Order of two Bloch levels at Γ in a base-centred orthorhombic lattice with space group Aem2

A particle in the infinite continuum has H = −∇² + V, with

V = 0.4 C₁ − 0.4 C₂ − 0.3 C₃
C₁ = cos x
C₂ = sin x sin y sin z
C₃ = cos x sin 2z

The coordinates are the phases bᵢ·r of the conventional cell's reciprocal basis, so ∇² = ∂x² + 1.5∂y² + 2∂z², with energies in units of ħ²b₁²/2m. Reciprocal vectors G = (h, j, l) have integer entries with j + l even, and |G|² = h² + 1.5j² + 2l².

At Bloch vector k = (0, 0, 0), sector A is even under (x, y, z) → (−x, −y, z) and (−x, y + π, z). Sector B is odd under (−x, −y, z) and (−x, y + π, z). Bound their lowest levels, E_A and E_B, and Δ = E_B − E_A.

Bounds and percentage ranges are rounded outwards (lower limits down, upper ones up). Percentages and bounds on Δ come from the printed numbers.

Term by term V ≥ −(0.4×1 + 0.4×1 + 0.3×1) = −1.1, and subdividing the cell proves V ≥ v = −0.761.

Sector A has symmetrized waves of kinetic energy 0, 1, 4, …, of which eight are needed.

function | kinetic energy t | mean square
f₁ = 1 | 0 | 1
f₂ = cos x | 1 | 1/2
f₃ = cos 2x | 4 | 1/2
f₄ = sin x sin y sin z | 4.5 | 1/8
f₅ = sin 2x sin y sin z | 7.5 | 1/8
f₆ = sin 2z | 8 | 1/2
f₇ = cos x sin 2z | 9 | 1/4
f₈ = cos 2x sin 2z | 12 | 1/4

C₁f₁ = f₂
C₂f₁ = f₄
C₃f₁ = f₇
Vf₁ = 0.4 f₂ − 0.4 f₄ − 0.3 f₇
C₁f₂ = (1/2) f₁ + (1/2) f₃
C₂f₂ = (1/2) f₅
C₃f₂ = (1/2) f₆ + (1/2) f₈
Vf₂ = 0.2 f₁ + 0.2 f₃ − 0.2 f₅ − 0.15 f₆ − 0.15 f₈

So f₁ has energy θ = 0, and squared couplings (after normalization) w₂ = 0.4²/2 = 0.08, w₄ = 0.4²/8 = 0.02 and w₇ = 0.3²/4 = 0.0225. Orthogonal to f₁ and f₂, H ≥ t + v ≥ 4 − 0.761 = 3.239. So E = −0.084 is a lower bound if the Schur complement of H − E on f₁ and f₂ is nonnegative. Each other function lowers that by at most the product of its couplings over t + v − E, which leaves [[a, b], [b, c]], with
a = 0.084 − 0.02/3.823 − 0.0225/8.323 ≥ 0.076
c = 0.542 − 0.02/3.323 − 0.005/6.823 − 0.01125/7.323 − 0.005625/11.323 ≥ 0.5332
b = 0.2
As a > 0 and ac ≥ b², E_A ≥ −0.084. From above, f₁ + u f₂ has energy (0.4 u + 0.5 u²)/(1 + 0.5 u²), and u = −0.37 gives E_A ≤ −0.074.

Sector B starts at t = 1, 3.5, 3.5, …, of which ten are needed.

function | t | mean square
g₁ = sin x | 1 | 1/2
g₂ = sin y sin z | 3.5 | 1/4
g₃ = sin 2x | 4 | 1/2
g₄ = cos x sin y sin z | 4.5 | 1/8
g₅ = cos 2x sin y sin z | 7.5 | 1/8
g₆ = sin 3x | 9 | 1/2
g₇ = sin x sin 2z | 9 | 1/4
g₈ = sin 2x sin 2z | 12 | 1/4
g₉ = cos 3x sin y sin z | 12.5 | 1/8
g₁₀ = sin 3x sin 2z | 17 | 1/4

C₁g₁ = (1/2) g₃
C₂g₁ = (1/2) g₂ − (1/2) g₅
C₃g₁ = (1/2) g₈
Vg₁ = −0.2 g₂ + 0.2 g₃ + 0.2 g₅ − 0.15 g₈
C₁g₃ = (1/2) g₁ + (1/2) g₆
C₂g₃ = (1/2) g₄ − (1/2) g₉
C₃g₃ = (1/2) g₇ + (1/2) g₁₀
Vg₃ = 0.2 g₁ − 0.2 g₄ + 0.2 g₆ − 0.15 g₇ + 0.2 g₉ − 0.15 g₁₀

Here θ = 1, and w₂ = 0.2²/2 = 0.02, w₃ = 0.2² = 0.04, w₅ = 0.2²/4 = 0.01 and w₈ = 0.15²/2 = 0.01125. Keeping g₁ and g₃, with E = 0.9725 below 3.5 − 0.761:
a = 0.0275 − 0.02/1.7665 − 0.01/5.7665 − 0.01125/10.2665 ≥ 0.01334
c = 3.0275 − 0.01/2.7665 − 0.05125/7.2665 − 0.01/10.7665 − 0.01125/15.2665 ≥ 3.01516
b = 0.2
As a > 0 and ac ≥ b², E_B ≥ 0.9725. From above, g₁ + u g₃ has energy (1 + 0.4 u + 4 u²)/(1 + u²), and u = −0.066 gives E_B ≤ 0.9868.

So far 1.0465 ≤ Δ ≤ 1.0708, which already puts A lower. Now let P project on a sector's n functions of least kinetic energy, listed above or not. Ritz's upper bound ignores the rest. Schur's lower bound keeps the couplings to them, but lowers V to −0.761 among them. Aronszajn's lowers W = V + 0.761 ≥ 0 to WP(PWP)⁻¹PW, and also bounds the second level, which Temple's inequality needs.

sector | n | Ritz (upper) | Schur | Aronszajn | Temple | (upper − best lower)/splitting | time
A | 1 | 0.00 | −0.20 | −0.17 | −0.25 | 16% | 5 ms
A | 3 | −0.0750 | −0.0829 | −0.0828 | −0.1129 | 0.74% | 4 ms
A | 7 | −0.0791 | −0.0821 | −0.0821 | −0.1009 | 0.28% | 5 ms
A | 17 | −0.0819005 | −0.0819024 | −0.0819024 | −0.0819287 | 0.00018% | 5 ms
B | 1 | 1.000 | 0.968 | 0.969 | 0.953 | 2.9% | 4 ms
B | 3 | 0.993 | 0.971 | 0.972 | 0.965 | 2.0% | 6 ms
B | 7 | 0.9787 | 0.9758 | 0.9758 | 0.9697 | 0.27% | 5 ms
B | 17 | 0.9761248 | 0.9761157 | 0.9761158 | 0.9760653 | 0.00085% | 7 ms

Hence 1.0580163 ≤ Δ ≤ 1.0580272, and A is lower. Among all the levels at this k (uncertified), E_A is band 1 and E_B is band 2.

First-order perturbation theory gives Δ = 1. Second order gives 0 − 0.08/1 − 0.02/4.5 − 0.0225/9 ≈ −0.0869444 for A, which is provably too low, by about 0.48% of |Δ|. For B it gives 1 − 0.02/2.5 − 0.04/3 − 0.01/6.5 − 0.01125/11 ≈ 0.9761055, which is provably too low, by 0.00097% to 0.0019% of |Δ|.

Against E_B ≈ 0.976116 (from a more precise calculation), at n = 7 the Ritz value, 0.978668, is 0.002552 too high and the Schur bound, 0.975851, is 0.000265 too low. The omitted part of the state has mean kinetic energy 8.8 and mean potential −0.04 (uncertified), where the bound assumes −0.761. Giving every omitted function the least of their kinetic energies, 7.5, makes the Schur bound 0.974976, which multiplies its error by 4.3. Using the floor −1.1 instead makes the Schur bound 0.975707, which multiplies its error by 1.5.